Two-electron density-matrix bounds for HBeO with Be–O at 3 Å, (7e, 8o)

The model geometry is linear, with these bond lengths in Å: Be–O 1.49; Be–H 1.33. From there Be–O is set to 3 Å, the pieces moving rigidly. H is the Coulomb Hamiltonian of 7 electrons in the 8 natural orbitals of a ²B₁ CASSCF/def2-TZVP solution, with 3 inner orbitals (3 a₁) kept full. This finite model is defined by its integrals in double precision, and its lower bounds say nothing about the continuum.

Orbitals (C2v labels; main atomic weights; outer means beyond the valence shells):
1 (b₂): O 2pπ
2 (a₁): σ(Be–H); H 1s 67%, Be 2s 26%
3 (a₁): σ(Be–O); O 2p 67%, Be 2s 20%
4 (b₁): O 2pπ
5 (a₁): σ*(Be–O); Be 2s 38%, O 2p 33%
6 (a₁): σ*(Be–H); Be 2p 59%, H 1s 23%
7 (b₂), 8 (b₁): outer O pπ

The determinant Φ with occupations |22210000⟩ and unpaired spins up lies at −89.8645 hartree. E is H's lowest doublet eigenvalue, in millihartree (mEh) from there, and −E will be called the correlation energy. How closely does each positivity condition bound E, and what does it forbid?

Energy bounds are rounded outwards (lower ones down, upper ones up). The gaps and percentages that follow come from the printed numbers, and are rounded down where marked ≥.

⟨H⟩ is linear in the one- and two-electron density matrices (the moments), so its minimum under conditions that every state obeys is a lower bound, here certified in interval arithmetic. The minimizing moments are called the optimum. With annihilators a, occupations n = a†a and their total N, ⟨B†B⟩ ≥ 0 for any linear combination B of monomials aa (D), a†a† (Q) or a†a (G). For aaa (T1) or a†aa (T2), the three-electron terms cancel in ⟨B†B + BB†⟩ ≥ 0. With S_z = S = 1/2, the sum rules are ⟨X(N↑ − 4)⟩ = ⟨X(N↓ − 3)⟩ = ⟨XS₊⟩ = 0 for X = 1 or a†a. They fix 6 ↑↑, 12 ↑↓ and 3 ↓↓ electron pairs, and 6, 20 and 10 hole pairs. The 876 distinct moments fill blocks of these sizes.
operators | A₁ | A₂ | B₁ | B₂
D, Q, ΔS_z = 0 | 24 | 8 | 16 | 16
D, Q, ΔS_z = ±1 | 8 | 4 | 8 | 8
G, ΔS_z = 0 | 48 | 16 | 32 | 32
G, ΔS_z = ±1 | 24 | 8 | 16 | 16
T1, ΔS_z = ±1/2 | 64 | 48 | 56 | 56
T1, ΔS_z = ±3/2 | 12 | 16 | 14 | 14
T2, ΔS_z = ±1/2 | 224 | 144 | 184 | 184
T2, ΔS_z = ±3/2 | 64 | 48 | 56 | 56

H couples Φ by V = 194 mEh to a function with occupations |22012000⟩ that lies Δ = 316 above it, so those two alone reach about Δ/2 − √(V² + Δ²/4) = −92. Full CI (588 ²B₁ functions) gives a state Ψ with the leading weights |22210000⟩ 0.744, |22012000⟩ 0.142, |22111000⟩ 0.090, |20210200⟩ 0.0054, |12111010⟩ 0.0033, |02210020⟩ 0.0030 and occupations 1.983, 1.980, 1.612, 0.995, 0.389, 0.018, 0.016, 0.005. Another doublet lies only about 5.5 mEh higher, so an optimum may resemble a mixture of states more than Ψ. Ψ proves E ≤ −148.065 and is numerically exact, so a lower bound's gap to that is its own slack. Among cheaper upper bounds, CISD (78 functions) gives −137.1, CISDT (248 functions) gives −140.8 and CISDTQ (460 functions) gives −147.924, with excitations counted by orbital occupations.

In the ladder, Pauli caps each spin orbital at one electron. An eigenvalue is the least value of a condition's mean square over B with coefficients of norm 1, and the last column has those below −10⁻⁵ of the next two conditions, at each optimum.
conditions | E ≥ | gap | gap over −E | seconds | eigenvalues
D | −4788 | 4639.935 | 3134% | 0.5 | Q −2.5, G −8.9
D+Pauli | −3910 | 3761.935 | 2541% | 0.7 | Q −1.0, G −4.7
DQ | −1371 | 1222.935 | 826% | 0.6 | G −2.1, T1 −0.49
DG | −167.36 | 19.295 | 13% | 0.7 | Q −0.093, T1 −0.095
DQG | −157.99 | 9.925 | 6.7% | 0.9 | T1 −0.011, T2 −0.019
DQG+T1 | −153.50 | 5.435 | 3.7% | 2.0 | T2 −0.0058
DQG+T2 | −148.378 | 0.313 | 0.21% | 11 | T1 −0.0014
DQG+T1+T2 | −148.285 | 0.220 | 0.15% | 13 | –

D alone lets orbital 2 [σ(Be–H)] hold 3.39 electrons, and Pauli closes 19% of the D gap.

The D+Pauli optimum violates Q, for example on orbital 2 [σ(Be–H)]. For B = a†₂↑a†₂↓, B†B = (1−n₂↑)(1−n₂↓) = 1 − n₂↑ − n₂↓ + n₂↑n₂↓ has the mean 0.009 in Ψ, but −0.983 in that optimum. In all, Q closes 67% of the D+Pauli gap. Imposing this inequality alone gives E ≥ −3255, or 26% of the gain from Q.

The DQ optimum violates G, for example on orbitals 4 [O 2pπ] and 6 [σ*(Be–H)]. For B = a†₄↑a₆↓, B†B = (1−n₄↑)n₆↓ = n₆↓ − n₄↑n₆↓ has the mean 0.001 in Ψ, but −0.421 in that optimum. In all, G closes 99.2% of the DQ gap. Imposing this inequality alone gains next to nothing. All of G on these 2 orbitals gains next to nothing.

The DG optimum violates Q, for example on orbital 4 [O 2pπ]. For B = a†₄↑a†₄↓, B†B = (1−n₄↑)(1−n₄↓) = 1 − n₄↑ − n₄↓ + n₄↑n₄↓ has the mean 0.005 in Ψ, but −0.040 in that optimum. In all, Q closes 49% of the DG gap. Imposing this inequality alone gives E ≥ −166.99, or 3.9% of the gain from Q.

The DQG optimum violates T1, for example on orbitals 1 [O 2pπ], 3 [σ(Be–O)] and 4 [O 2pπ]. For B = a₄↓a₃↓a₁↓ (braces are anticommutators), {B†, B} = n₁↓n₃↓n₄↓ + (1−n₁↓)(1−n₃↓)(1−n₄↓) = 1 − n₁↓ − n₃↓ − n₄↓ + n₁↓n₃↓ + n₁↓n₄↓ + n₃↓n₄↓ has the mean 0.002 in Ψ, but −0.008 in that optimum. In all, T1 closes 45% of the DQG gap. Imposing this inequality alone gives E ≥ −157.66, or 7.3% of the gain from T1. All of T1 on these 3 orbitals gives E ≥ −157.66, or 7.3% of that gain.

The DQG optimum violates T2, for example on orbitals 1, 4 [O 2pπ] and 5 [σ*(Be–O)]. For B = a†₅↑a₄↓a₁↓, {B†, B} = n₁↓n₄↓(1−n₅↑) + (1−n₁↓)(1−n₄↓)n₅↑ = n₅↑ + n₁↓n₄↓ − n₁↓n₅↑ − n₄↓n₅↑ has the mean 0.003 in Ψ, but −0.007 in that optimum. In all, T2 closes 97% of the DQG gap. Imposing this inequality alone gives E ≥ −157.86, or 1.4% of the gain from T2. All of T2 on these 3 orbitals gives E ≥ −157.85, or 1.5% of that gain.

The DQG+T1 optimum violates T2, for example on orbitals 1 [O 2pπ], 3 [σ(Be–O)], 5 [σ*(Be–O)] and 7 [outer O pπ]. Take B₁ = a†₅↑a₇↓a₃↓ and B₂ = a†₇↑a₇↓a₁↓.
rounded mean of | Ψ | DQG+T1
{B₁†, B₁} = n₃↓(1−n₅↑)n₇↓ + (1−n₃↓)n₅↑(1−n₇↓) = n₅↑ − n₃↓n₅↑ + n₃↓n₇↓ − n₅↑n₇↓ | 0.2096 | 0.2163
{B₂†, B₂} = n₁↓(1−n₇↑)n₇↓ + (1−n₁↓)n₇↑(1−n₇↓) | 0.0007 | 0.0003
{B₁†, B₂} = −[n₇↓ + (1−n₇↓)]a†₃↓a†₇↑a₅↑a₁↓ = −a†₃↓a†₇↑a₅↑a₁↓ | 0.0094 | 0.0167
In the last column the cross term's size exceeds the Cauchy–Schwarz limit √(0.2163×0.0003) = 0.0081. For B = B₁ − 9B₂, ⟨B†B + BB†⟩ = 0.2163 + 81×0.0003 − 18×0.0167 = −0.0600, against 0.0971 in Ψ. In all, T2 closes 96% of the DQG+T1 gap. Imposing this 2×2 block alone gives E ≥ −153.44, or 1.2% of the gain from T2. All of T2 on these 4 orbitals gives E ≥ −153.22, or 5.4% of that gain.

The optima's moments, here and above, are uncertified. In this selection, n with no arrow counts both spins, and S is an orbital's spin.
rounded mean of | Ψ | DQG+T1+T2 | DQG+T1 | DQG | DQ
n₁ | 1.983 | 1.977 | 1.709 | 1.651 | 1.117
n₂ | 1.980 | 1.980 | 1.976 | 1.972 | 1.007
n₃ | 1.612 | 1.613 | 1.596 | 1.614 | 1.139
n₄ | 0.995 | 1.001 | 1.269 | 1.320 | 1.097
n₅ | 0.389 | 0.389 | 0.406 | 0.393 | 0.885
n₆ | 0.018 | 0.018 | 0.019 | 0.021 | 0.981
n₇ | 0.016 | 0.017 | 0.016 | 0.017 | 0.391
n₈ | 0.005 | 0.005 | 0.010 | 0.012 | 0.383
a†₅↑a†₅↓a₃↓a₃↑ | −0.330 | −0.330 | −0.323 | −0.323 | −0.216
a†₆↑a†₆↓a₂↓a₂↑ | −0.084 | −0.084 | −0.085 | −0.092 | −0.001
a†₇↑a†₇↓a₁↓a₁↑ | −0.065 | −0.065 | −0.056 | −0.056 | −0.052
S₄·S₅ | −0.046 | −0.046 | −0.038 | −0.034 | −0.069
S₃·S₄ | −0.045 | −0.045 | −0.039 | −0.040 | −0.046

So −148.285 ≤ E ≤ −148.065. CISD provably holds at least 137.1/157.99 ≥ 86.7% of the correlation energy by DQG, and 137.1/148.285 ≥ 92.4% by DQG+T1+T2.